Moment bounds for a ligand-bridged chain of ions of spin 1, 1/2 and 1

The cluster has seven orbitals and nine electrons, with model parameters in eV:
- ions A and C: orbitals d₁ and d₂ at ε = −6.4; U = 5, J = 0.8
- ligands L and M: orbital p at ε = −4; U = 4
- ion B: orbital d₁ at ε = −3; U = 5
Each atom has Σ εᵢnᵢ + U Σ nᵢ↑nᵢ↓, plus Kanamori's (U − 5J/2)nᵢnⱼ − 2J Sᵢ·Sⱼ + J(c†ᵢ↑c†ᵢ↓cⱼ↓cⱼ↑ + h.c.) for each pair of its orbitals. The hopping −t Σσ (c†ᵢσ cⱼσ + h.c.) has t = 1.5 for A(d₁)–L(p), B(d₁)–L(p), B(d₁)–M(p) and C(d₁)–M(p).

E(S) is this finite model's lowest energy with total spin S, measured from −31.4 eV, the rounded minimum without hopping. Do high-degree operators on single atoms or bilinears between atoms give the better lower bound?

Bounds are rounded outwards (lower ones down, upper ones up). Gaps and percentages come from the printed numbers, and those marked ≤ are rounded up.

Writing n(s) for n electrons with spin s, the interacting atoms have these lowest energies at and near their fillings:
- A and C: 1(1/2) at −6.4; 2(0) at −8.6; 2(1) at −10.2; 3(1/2) at −8.2
- L and M: 0(0) at 0; 1(1/2) at −4; 2(0) at −4
- B: 0(0) at 0; 1(1/2) at −3; 2(0) at −1

Without hopping, a lowest state has 2(1) on A, 2(0) on L, 1(1/2) on B, 2(0) on M and 2(1) on C, at −10.2 − 4 − 3 − 4 − 10.2. With it, numerical eigenvectors give E(1/2) ≤ −3.16759, E(3/2) ≤ −3.27316 and E(5/2) ≤ −2.58665. For certified lower bounds we minimize ⟨H⟩ over symmetric moments that make ⟨X†Y⟩ positive semidefinite for X and Y in one list for the whole cluster, in a state annihilated by Σnᵢ − 9, by the total Sᶻ − S and S⁺, and by operators that lead to an impossible sector. The list always has 1, c, c† and the bilinears within each atom.

One route adds the bilinears between atoms, which gives the D, Q and G conditions. The other makes each interacting atom's density matrix positive, and adds the spin-½ parts of its cubic operators c†cc and quintic ones c†c†ccc, with adjoints, in which just one orbital, a hopping one, appears an odd number of times. For example, with A's orbitals numbered in order, the commutator of c₁↑ with that atom's energy is −6.4c₁↑ + 5n₁↓c₁↑ + 2.6n₂↑c₁↑ + 3.4n₂↓c₁↑ − 0.8S⁻₂c₁↓ + 0.8c†₁↓c₂↓c₂↑. Spin dressing adds Sᶻc↑ + S⁻c↓, with an ion's spin and another atom's hopping electron.

constraints | moments for each S | seconds | E(1/2) ≥ | E(3/2) ≥ | E(5/2) ≥ | gap/|E(3/2)|
atomic density matrices | 98, 98, 98 | 0.3 | −5.174 | −4.371 | −2.58666 | 34%
those + cubic | 190, 190, 190 | 0.6 | −3.703 | −3.568 | −2.58666 | 9.0%
those + cubic + quintic | 298, 298, 298 | 1.0 | −3.681 | −3.527 | −2.58666 | 7.8%
DQG | 367, 367, 367 | 1.7 | −3.327 | −3.2742 | −2.58666 | 0.032%
DQG + atomic density matrices | 372, 372, 372 | 3.0 | −3.301 | −3.27383 | −2.58666 | 0.020%
both routes | 528, 528, 528 | 4.4 | −3.278 | −3.27317 | −2.58666 | ≤0.01%
both + spin dressing | 766, 766, 766 | 9.9 | −3.2345 | −3.27317 | −2.58666 | ≤0.01%

For the quartet, which hopping takes down to −3.27 eV, the atomic route leaves 244 times the gap that DQG does. The trial states put the doublet 105.57 meV above the quartet, and the table proves at least 38.66 meV. These are some uncertified optimal moments for S = 3/2, each rounded on its own, where a hop is Σσ (c†c + h.c.).

mean of | first row | with cubic | DQG | last row | trial state, symmetrized
electrons in A(d₁) | 1.296 | 1.198 | 1.278 | 1.278 | 1.278
electrons in A(d₂) | 1.133 | 1.109 | 1.001 | 1.000 | 1.000
electrons in L(p) | 1.568 | 1.578 | 1.603 | 1.603 | 1.603
electrons in B(d₁) | 1.006 | 1.229 | 1.238 | 1.238 | 1.238
spin squared on A | 1.464 | 1.563 | 1.618 | 1.619 | 1.619
spin squared on B | 0.746 | 0.545 | 0.512 | 0.512 | 0.512
hop A(d₁)–L(p) | 0.955 | 0.957 | 0.915 | 0.915 | 0.915
hop L(p)–B(d₁) | 1.078 | 0.878 | 0.865 | 0.864 | 0.864
spin product of A and B | −0.149 | −0.150 | −0.344 | −0.345 | −0.345

Scaling every hopping changes the comparison as follows, leaving out S = 5/2 (within 1 meV throughout).

S | factor | E(S) ≤ | with cubic | gap | DQG | gap
1/2 | 0.25 | −0.2675 | −0.2845 | 6.4% | −0.2708 | 1.2%
1/2 | 0.5 | −0.9666 | −1.117 | 16% | −1.0011 | 3.6%
1/2 | 2 | −9.7149 | −10.376 | 6.8% | −9.878 | 1.7%
1/2 | 4 | −25.2029 | −25.669 | 1.8% | −25.2782 | 0.30%
3/2 | 0.25 | −0.26927 | −0.2823 | 4.8% | −0.26928 | ≤0.01%
3/2 | 0.5 | −0.98546 | −1.093 | 11% | −0.98565 | 0.019%
3/2 | 2 | −9.23607 | −9.503 | 2.9% | −9.23634 | ≤0.01%
3/2 | 4 | −22.23046 | −22.395 | 0.74% | −22.23049 | ≤0.01%